Building Bazley's bound for ¹Σ⁺, ³Σ⁺ and ³Π in He₅H⁹⁺ (line, R = 1.25 bohr)

Two electrons move in the continuum around fixed nuclei: He(1), He(2), He(3), He(4), H and He(5) lie on a line in that order, with spacing R, where R = 1.25. In atomic units Ĥ = h₁ + h₂ + 1/r₁₂, with h = −∇²/2 − 2/r_He(1) − 2/r_He(2) − 2/r_He(3) − 2/r_He(4) − 1/r_H − 2/r_He(5). Energies omit the nuclear repulsion, 2·2/1.25 + 3·4/1.25 + 2/2.5 + 3·4/2.5 + 2/3.75 + 2·4/3.75 + 2/5 + 4/5 + 4/6.25 ≈ 22.907. The point group is C∞v, of whose rotations about the z axis only multiples of 45° are used to sort the states. In each of the sectors ¹Σ⁺ (totally symmetric), ³Σ⁺ and ³Π (transforming like x), the levels are E₀ ≤ E₁ ≤ …, with each multiplet counted once. Which configurations carry the lower bound on E₀?

Bounds are rounded outwards (lower ones down, upper ones up). Gaps and percentages come from the printed numbers.

The states of h below −3 are counted by the eigenvalues above 1 of its Birman–Schwinger kernel. Expanding that in 2310 Sturmians, with a bound on the rest, shows that eigenvalue number 17 is at most 0.991, so there are only 16: 8×σ + 3×π + δ. Gaussian orbitals |i⟩ approximate those, and 3×σ + 2×π more, marked °, allow for correlation. Bounds on their residuals prove h ≥ Σ eᵢ|i⟩⟨i| − 3(1 − P), where P projects on all 23. These are the main ones used below, with their radius about the centre of charge, their mean inverse distance from each kind of centre (which shows where they sit) and their e:

orbital | √⟨r²⟩ | ⟨1/r_He(1)⟩ | ⟨1/r_He(2)⟩ | ⟨1/r_He(3)⟩ | ⟨1/r_He(4)⟩ | ⟨1/r_H⟩ | ⟨1/r_He(5)⟩ | e
1σ | 1.17 | 0.48 | 1.08 | 1.67 | 0.94 | 0.42 | 0.27 | −7.189
2σ | 1.67 | 0.68 | 1.31 | 0.79 | 1.19 | 0.50 | 0.29 | −6.521
3σ | 1.83 | 0.77 | 0.80 | 1.13 | 1.08 | 0.62 | 0.34 | −5.811
4σ | 2.88 | 0.50 | 0.38 | 0.39 | 0.54 | 0.97 | 1.35 | −5.102
5σ | 2.7 | 1.33 | 0.98 | 0.70 | 0.51 | 0.40 | 0.54 | −4.835
1π | 1.6 | 0.40 | 0.65 | 0.83 | 0.64 | 0.40 | 0.27 | −4.393
2π | 2.1 | 0.45 | 0.61 | 0.56 | 0.62 | 0.48 | 0.31 | −3.832
7σ | 2.0 | 0.37 | 0.55 | 0.75 | 0.55 | 0.39 | 0.27 | −3.674
3π | 2.6 | 0.43 | 0.47 | 0.50 | 0.49 | 0.53 | 0.41 | −3.305
9σ° | 1.9 | 0.73 | 0.95 | 0.98 | 0.91 | 0.56 | 0.37 | −2.651
4π° | 2.3 | 0.49 | 0.88 | 0.74 | 0.43 | 0.30 | 0.23 | −2.630
5π° | 2.0 | 0.32 | 0.45 | 0.73 | 0.88 | 0.47 | 0.30 | −2.567
10σ° | 2.1 | 0.35 | 0.68 | 1.29 | 0.90 | 0.50 | 0.41 | −2.235

Without repulsion a configuration has its bare energy, the sum of its e. A state with an electron outside P is only known to lie above −7.189 − 3 = −10.189, a ceiling on every bound from these orbitals. Bazley's projection restores part of the repulsion: by Cauchy–Schwarz, 1/r₁₂ is at least the operator that is (Q r₁₂ Q)⁻¹ on a set Q of configurations and 0 elsewhere, so that replacement lowers every level. A bound is set either by an eigenvalue of the matrix inside Q or by something left outside. Q starts from the lowest configuration. Each later step adds the lowest one outside if that holds the bound down, and otherwise the one that gains most at that step. The first few give a certificate: with their bare energies D on a diagonal and a rounded matrix M ≥ Q r₁₂ Q, completing squares in D + M⁻¹ − x leaves as many negative ones as there are eigenvalues below x. That is done with the exact M⁻¹ and shown rounded, without terms under 0.0005, and rounding M and x can leave it a little below the table's row for the same configurations. The conclusions use each table's last row, and not these short certificates.

¹Σ⁺ has 11·12/2 (σ⊗σ) + 5·6/2 (π⊗π) + 1·2/2 (δ⊗δ) = 82 configurations. From above, 256 correlated Gaussians give −13.4585, which leaves 0.9195 to recover from bare (1σ)².

added to Q | its bare energy | bound set by | E₀ ≥ | recovered
(1σ)² | −7.189 − 7.189 = −14.378 | 1σ 2σ | −13.710 | 72.6%
1σ 2σ | −7.189 − 6.521 = −13.710 | Q's matrix | −13.601 | 84.5%
1σ 3σ | −7.189 − 5.811 = −13.000 | Q's matrix | −13.571 | 87.8%
(2σ)² | −6.521 − 6.521 = −13.042 | Q's matrix | −13.553 | 89.7%
1σ 7σ | −7.189 − 3.674 = −10.863 | Q's matrix | −13.543 | 90.8%
(3σ)² | −5.811 − 5.811 = −11.622 | Q's matrix | −13.536 | 91.6%
1σ 10σ° | −7.189 − 2.235 = −9.424 | Q's matrix | −13.530 | 92.2%
all 82 |  | Q's matrix | −13.503 | 95.2%

For the first three, with x = −13.573:

rows of M | rows of M⁻¹, to four decimals | diagonal of D + M⁻¹ − x
1.287  −0.025  −0.403 | 0.8384  0.0151  0.1952 | 0.0334
−0.025  1.259  0.010 | 0.0151  0.7946  −0.0011 | 0.6576
−0.403  0.010  1.730 | 0.1952  −0.0011  0.6235 | 1.1965

The quadratic form is about 1.197(v₃ + 0.163v₁ − 0.001v₂)² + 0.658(v₂ + 0.023v₁)² + 0.0012v₁². Outside Q nothing is below (2σ)² at −13.042, so E₀ ≥ −13.573, against the table's −13.571.

³Σ⁺ has 11·10/2 (σ⊗σ) + 5·4/2 (π⊗π) = 65 configurations. From above, 256 correlated Gaussians give −13.1659, which leaves 0.5441 to recover from bare 1σ 2σ.

added to Q | its bare energy | bound set by | E₀ ≥ | recovered
1σ 2σ | −7.189 − 6.521 = −13.710 | Q's matrix | −13.226 | 89.0%
2σ 3σ | −6.521 − 5.811 = −12.332 | Q's matrix | −13.200 | 93.7%
1σ 4σ | −7.189 − 5.102 = −12.291 | Q's matrix | −13.198 | 94.1%
1σ 5σ | −7.189 − 4.835 = −12.024 | Q's matrix | −13.194 | 94.8%
3σ 4σ | −5.811 − 5.102 = −10.913 | Q's matrix | −13.193 | 95.0%
3σ 5σ | −5.811 − 4.835 = −10.646 | Q's matrix | −13.191 | 95.4%
3σ 9σ° | −5.811 − 2.651 = −8.462 | Q's matrix | −13.190 | 95.6%
all 65 |  | Q's matrix | −13.181 | 97.2%

For the first three, with x = −13.2:

rows of M | rows of M⁻¹, to four decimals | diagonal of D + M⁻¹ − x
2.07  −0.62  −0.24 | 0.5229  0.1215  0.0299 | 0.0129
−0.62  2.61  0.24 | 0.1215  0.4140  −0.0218 | 1.2820
−0.24  0.24  3.22 | 0.0299  −0.0218  0.3144 | 1.2234

The quadratic form is about 1.282(v₂ + 0.095v₁ − 0.017v₃)² + 1.223(v₃ + 0.026v₁)² + 0.0006v₁². Outside Q nothing is below 1σ 3σ at −13.000, so E₀ ≥ −13.2, against the table's −13.198.

³Π has 11·5 (σ⊗π) + 5·1 (π⊗δ) = 60 configurations. From above, 256 correlated Gaussians give −10.9555, which leaves 0.6265 to recover from bare 1σ 1π.

added to Q | its bare energy | bound set by | E₀ ≥ | recovered
1σ 1π | −7.189 − 4.393 = −11.582 | Q's matrix | −11.025 | 88.9%
2σ 2π | −6.521 − 3.832 = −10.353 | 1σ 2π | −11.021 | 89.5%
1σ 2π | −7.189 − 3.832 = −11.021 | Q's matrix | −11.015 | 90.5%
1π 7σ | −4.393 − 3.674 = −8.067 | Q's matrix | −11.009 | 91.5%
1σ 4π° | −7.189 − 2.630 = −9.819 | Q's matrix | −11.004 | 92.3%
1σ 3π | −7.189 − 3.305 = −10.494 | Q's matrix | −10.998 | 93.2%
1σ 5π° | −7.189 − 2.567 = −9.756 | Q's matrix | −10.994 | 93.9%
all 60 |  | Q's matrix | −10.977 | 96.6%

For the first three, with x = −11.016:

rows of M | rows of M⁻¹, to four decimals | diagonal of D + M⁻¹ − x
1.794  −0.350  0.062 | 0.5740  0.0825  −0.0137 | 0.0080
−0.350  2.424  −0.072 | 0.0825  0.4248  0.0117 | 1.0878
0.062  −0.072  2.169 | −0.0137  0.0117  0.4618 | 0.4568

The quadratic form is about 1.088(v₂ + 0.076v₁ + 0.011v₃)² + 0.457(v₃ − 0.032v₁)² + 0.0013v₁². Outside Q nothing is below 2σ 1π at −10.914, so E₀ ≥ −11.016, against the table's −11.015.

Taking out of the full Q every configuration with an orbital of one symmetry lowers the bounds by:

orbitals | ¹Σ⁺ | ³Σ⁺ | ³Π
σ | 0.875 (to bare (1σ)²) | 0.529 (to bare 1σ 2σ) | 0.605 (to bare 1σ 1π)
π | 0.012 | 0.002 | 0.605 (to bare 1σ 1π)
δ | under 0.001 | unused | 0.003

The full bounds took 58 s. In the vector that attains each (uncertified), the slack comes from the projected repulsion and from replacing h by e. Those two parts reach from the unrounded bound up to that vector's own true energy, and so need not add up to the gap to the Gaussians' upper bound. That gap is also given relative to the ionization energy (the ion's ground energy, from a separate trial function, less this level's upper bound: −7.185 + 13.458 = 6.273 for ¹Σ⁺, −7.185 + 13.165 = 5.980 for ³Σ⁺, −7.185 + 10.955 = 3.770 for ³Π).

sector | leading weights | true − projected repulsion | ⟨h₁ + h₂⟩ − bare | gap
¹Σ⁺ | (1σ)² 0.927, (2σ)² 0.034, 1σ 3σ 0.033 | 0.8148 − 0.7702 = 0.0446 | 0.0091 | 0.0445 (0.71%)
³Σ⁺ | 1σ 2σ 0.984, 2σ 3σ 0.012, 1σ 4σ 0.0014 | 0.5130 − 0.5059 = 0.0071 | 0.0091 | 0.0151 (0.25%)
³Π | 1σ 1π 0.978, 2σ 2π 0.0071, 1σ 3π 0.0056 | 0.5925 − 0.5771 = 0.0154 | 0.0093 | 0.0215 (0.57%)